Smearing bounds for a quantum plasma of two species

Point charges Z fill space on a rigid background of charge density −3/(4πr_s³), with Coulomb forces, in Hartree units. We bound the ground-state energy per particle, ε, at r_s = 0.02, 0.4, 3 and 10.

Species | Fixed share | Z | Mass | Statistics
A | 0.2 | 1 | 1 | Bose
B | 0.8 | 5 | 4 | Bose

Bounds are rounded outwards (lower ones down, upper ones up), and each species' trial energy is rounded up. Gaps come from the printed numbers.

Following Lieb and Narnhofer, smear each charge over a radius R, with a share Q(y) of it within yR. By Newton's theorem that lowers the repulsion, and with the self-energies Z²α/R added the electrostatic energy is positive. Here α = (1 + ∫₀¹Q²/y² dy)/2. The background costs ZβR²/(2r_s³) more, with β = ∫₀¹y² dQ. The best R = r_s∛(Zα/β) bounds the potential energy by −cZ^(5/3)/r_s, where c = (3/2)∛(α²β).

(a) The density ∝ y³(1 + y³)(1 − y⁴) has Q = (195/118)y⁶ + (65/59)y⁹ − (117/118)y¹⁰ − (45/59)y¹³, so Q²/y² = (38025/13924)y¹⁰ + (12675/3481)y¹³ − (22815/6962)y¹⁴ + (4225/3481)y¹⁶ − (16380/3481)y¹⁷ + (13689/13924)y¹⁸ − (5850/3481)y²⁰ + (5265/3481)y²¹ + (2025/3481)y²⁴. Then 2α = 1 + 38025/153164 + 12675/48734 − 1521/6962 + 4225/59177 − 910/3481 + 13689/264556 − 1950/24367 + 5265/76582 + 81/3481 = 100738898/86575951, and β = 585/472 + 585/649 − 195/236 − 39/59 = 3393/5192. So ∛(α/β) = 0.9620 and c ≤ 0.9072.

(b) The density ∝ y³(1 + 2y²)(1 − y) has Q = (42/13)y⁶ − (36/13)y⁷ + (63/13)y⁸ − (56/13)y⁹, so Q²/y² = (1764/169)y¹⁰ − (3024/169)y¹¹ + (6588/169)y¹² − (9240/169)y¹³ + (8001/169)y¹⁴ − (7056/169)y¹⁵ + (3136/169)y¹⁶. Then 2α = 1 + 1764/1859 − 252/169 + 6588/2197 − 660/169 + 2667/845 − 441/169 + 3136/2873 = 2443197/2054195, and β = 63/26 − 28/13 + 252/65 − 504/143 = 889/1430. So ∛(α/β) = 0.9853 and c ≤ 0.9054.

(c) The density ∝ y(1 + y)(1 − y)² has Q = (105/11)y⁴ − (84/11)y⁵ − (70/11)y⁶ + (60/11)y⁷, so Q²/y² = (11025/121)y⁶ − (17640/121)y⁷ − (7644/121)y⁸ + (24360/121)y⁹ − (5180/121)y¹⁰ − (8400/121)y¹¹ + (3600/121)y¹². Then 2α = 1 + 1575/121 − 2205/121 − 2548/363 + 2436/121 − 5180/1331 − 700/121 + 3600/1573 = 78799/51909, and β = 70/11 − 60/11 − 105/22 + 140/33 = 25/66. So ∛(α/β) = 1.261 and c ≤ 0.9031.

The uniform ball has α = β = 3/5 and c = 9/10, the best of these. Here ⟨Z^(5/3)⟩ = 0.2 + 0.8 × 14.620 = 11.896, which one radius for all would raise to ∛(⟨Z²⟩²⟨Z⟩) = ∛(20.2² × 4.2) = 11.967. The kinetic energy is dropped. From above, bosons take a Bogoliubov state or a bcc crystal of Gaussians. The species are either mixed but independent, or apart in neutral domains, and the table has each one's energy per particle.

r_s | 0.02 | 0.4 | 3 | 10
ε ≥, uniform balls of one radius | −538.6 | −26.93 | −3.591 | −1.078
ε ≥, (a) | −539.7 | −26.99 | −3.598 | −1.080
ε ≥, (b) | −538.6 | −26.93 | −3.591 | −1.078
ε ≥, (c) | −537.2 | −26.86 | −3.582 | −1.075
ε ≥, uniform balls with R ∝ ∛Z | −535.4 | −26.77 | −3.569 | −1.071
A mixed | −3.2 (Bogoliubov) | −0.26 (Bogoliubov) | −0.046 (crystal) | −0.022 (crystal)
B mixed | −235.5 (Bogoliubov) | −25.74 (crystal) | −3.980 (crystal) | −1.236 (crystal)
ε ≤, mixed | −189.0 | −20.64 | −3.193 | −0.993
A apart | −7.0 (Bogoliubov) | −0.65 (Bogoliubov) | −0.108 (Bogoliubov) | −0.042 (crystal)
B apart | −239.1 (Bogoliubov) | −26.11 (crystal) | −4.043 (crystal) | −1.256 (crystal)
ε ≤, apart | −192.6 | −21.01 | −3.256 | −1.013
best gap/(0.9⟨Z^(5/3)⟩/r_s) | 64% | 22% | 8.8% | 5.4%